The order of the low levels of He₆¹⁰⁺ (regular octahedron, R = 1.25 bohr)

Two electrons move in the continuum around fixed nuclei: He(1) and He(2) are the poles of a regular octahedron with every edge R, and He(3), He(4), He(5) and He(6) go round its equator, where R = 1.25. In atomic units Ĥ = h₁ + h₂ + 1/r₁₂, with h = −∇²/2 − 2/r_He(1) − 2/r_He(2) − 2/r_He(3) − 2/r_He(4) − 2/r_He(5) − 2/r_He(6). Energies omit the nuclear repulsion, 12·4/1.25 + 3·4/1.7678 ≈ 45.188. The point group is Oh, with He(1) at (0, 0.88, 0) and the others placed by symmetry. Levels are numbered 1¹A₁g, 2¹A₁g, … in each sector. How much of their order can be proved?

Bounds are rounded outwards (lower ones down, upper ones up). Gaps come from the printed numbers.

The states of h below −3.4 are counted by the eigenvalues above 1 of its Birman–Schwinger kernel. Expanding that in 1710 Sturmians, with a bound on the rest, shows that eigenvalue number 27 is at most 0.953, so there are only 26: 3×a₁g + 3×t₁u + 2×eg + 2×t₂g + t₂u + a₂u. Gaussian orbitals |i⟩ approximate those, and t₁u + a₁g + t₂g more allow for correlation. Bounds on their residuals prove h ≥ Σ eᵢ|i⟩⟨i| − 3.4(1 − P), where P projects on all 33. These are the main ones used below, with their radius about the centre of charge and their e:

orbital | √⟨r²⟩ | e
1a₁g | 0.821 | −11.299
1t₁u | 1.01 | −9.164
1eg | 1.14 | −7.562
2a₁g | 1.40 | −6.354
1t₂g | 1.4 | −6.008
2t₁u | 1.8 | −4.937
3t₁u | 1.6 | −4.611

Without repulsion a configuration has its bare energy, the sum of its e. A state with an electron outside P is only known to lie above −11.299 − 3.4 = −14.699, a ceiling on every bound from these orbitals. Bazley's projection restores part of the repulsion: by Cauchy–Schwarz, 1/r₁₂ is at least the operator that is (Q r₁₂ Q)⁻¹ on a set Q of configurations and 0 elsewhere, so that replacement lowers every level. Here Q holds all 1089 products, and the true Ĥ in the same space gives upper bounds (34 s). Each gap is relative to the level's distance below the one-electron ion at −11.298.

level | leading configuration (uncertified) | its bare energy | lower | upper | gap
1¹A₁g | (1a₁g)² 98% | −11.299 − 11.299 = −22.598 | −21.532 | −21.482 | 0.49%
1³T₁u | 1a₁g 1t₁u over 99% | −11.299 − 9.164 = −20.463 | −19.688 | −19.668 | 0.24%
1¹T₁u | 1a₁g 1t₁u 98% | −11.299 − 9.164 = −20.463 | −19.371 | −19.280 | 1.1%
1¹Eg | 1a₁g 1eg 79% | −11.299 − 7.562 = −18.861 | −18.078 | −18.046 | 0.47%
1³Eg | 1a₁g 1eg over 99% | −11.299 − 7.562 = −18.861 | −18.066 | −18.030 | 0.53%
1³T₁g | (1t₁u)² over 99% | −9.164 − 9.164 = −18.328 | −17.540 | −17.512 | 0.45%
1¹T₂g | (1t₁u)² 96% | −9.164 − 9.164 = −18.328 | −17.526 | −17.494 | 0.52%
2¹A₁g | (1t₁u)² 96% | −9.164 − 9.164 = −18.328 | −17.314 | −17.202 | 1.9%
2¹Eg | (1t₁u)² 78% | −9.164 − 9.164 = −18.328 | −17.259 | −17.111 | 2.5%
1³A₁g | 1a₁g 2a₁g 99% | −11.299 − 6.354 = −17.653 | −16.947 | −16.916 | 0.55%
3¹A₁g | 1a₁g 2a₁g 96% | −11.299 − 6.354 = −17.653 | −16.797 | −16.714 | 1.5%
1³T₂g | 1a₁g 1t₂g 99% | −11.299 − 6.008 = −17.307 | −16.582 | −16.556 | 0.49%
2¹T₂g | 1a₁g 1t₂g 95% | −11.299 − 6.008 = −17.307 | −16.500 | −16.442 | 1.1%
2³T₁u | 1t₁u 1eg 98% | −9.164 − 7.562 = −16.726 | −16.079 | −16.055 | 0.50%
1³T₂u | 1t₁u 1eg 99% | −9.164 − 7.562 = −16.726 | −16.000 | −15.967 | 0.71%
1¹T₂u | 1t₁u 1eg 98% | −9.164 − 7.562 = −16.726 | −15.997 | −15.960 | 0.79%
2¹T₁u | 1a₁g 2t₁u 65% | −11.299 − 4.937 = −16.236 | −15.713 | −15.657 | 1.3%
3³T₁u | 1a₁g 2t₁u 99% | −11.299 − 4.937 = −16.236 | −15.682 | −15.622 | 1.4%
3¹T₁u | 1t₁u 1eg 50% | −9.164 − 7.562 = −16.726 | −15.607 | −15.431 | 4.3%
4³T₁u | 1a₁g 3t₁u 98% | −11.299 − 4.611 = −15.910 | −15.263 | −15.215 | 1.2%
4¹T₁u | 1a₁g 3t₁u 75% | −11.299 − 4.611 = −15.910 | −15.227 | −15.145 | 2.1%

The same calculation puts every other level at −14.967 or above, so exactly 3·1 + 2·2 + 8·3 + 1·6 + 7·9 = 100 states lie lower, counting each level's spin and spatial degeneracy. The proved order is 1¹A₁g < 1³T₁u < 1¹T₁u < {1¹Eg, 1³Eg} < {1³T₁g, 1¹T₂g} < {2¹A₁g, 2¹Eg} < 1³A₁g < 3¹A₁g < 1³T₂g < 2¹T₂g < 2³T₁u < {1³T₂u, 1¹T₂u} < {2¹T₁u, 3³T₁u} < 3¹T₁u < {4³T₁u, 4¹T₁u}, with overlapping enclosures in braces. Repulsion puts 3³T₁u below 3¹T₁u, although 1a₁g 2t₁u starts 0.490 above 1t₁u 1eg.

Separate Temple–Lehmann bounds with correlated Gaussians narrow 1¹A₁g to [−21.4875341, −21.4875102], 1³T₁u to [−19.6702711, −19.6702293] and 1¹T₁u to [−19.2928216, −19.2927493].

Where one configuration makes up at least half of both a triplet and a singlet of the same symmetry, the best of these enclosures test Hund's rule. The means are those of the pure configuration in each spin:

configuration | levels | ⟨r₁₂⟩ | ⟨1/r₁₂⟩ | singlet − triplet | lower level
1a₁g 1t₁u | 1³T₁u, 1¹T₁u | 1.39, 1.03 | 0.807, 1.25 | [0.3774077, 0.3775218] | triplet
1a₁g 1eg | 1³Eg, 1¹Eg | 1.34, 1.29 | 0.842, 1.04 | [−0.048, 0.020] | undecided
1a₁g 2a₁g | 1³A₁g, 3¹A₁g | 1.53, 1.46 | 0.756, 0.990 | [0.119, 0.233] | triplet
1a₁g 1t₂g | 1³T₂g, 2¹T₂g | 1.49, 1.47 | 0.770, 0.867 | [0.056, 0.140] | triplet
1t₁u 1eg | 2³T₁u, 3¹T₁u | 1.67, 1.10 | 0.683, 1.32 | [0.448, 0.648] | triplet
1t₁u 1eg | 1³T₂u, 1¹T₂u | 1.45, 1.45 | 0.773, 0.794 | [−0.030, 0.040] | undecided
1a₁g 2t₁u | 3³T₁u, 2¹T₁u | 1.90, 1.89 | 0.618, 0.678 | [−0.091, 0.025] | undecided
1a₁g 3t₁u | 4³T₁u, 4¹T₁u | 1.66, 1.65 | 0.708, 0.768 | [−0.012, 0.118] | undecided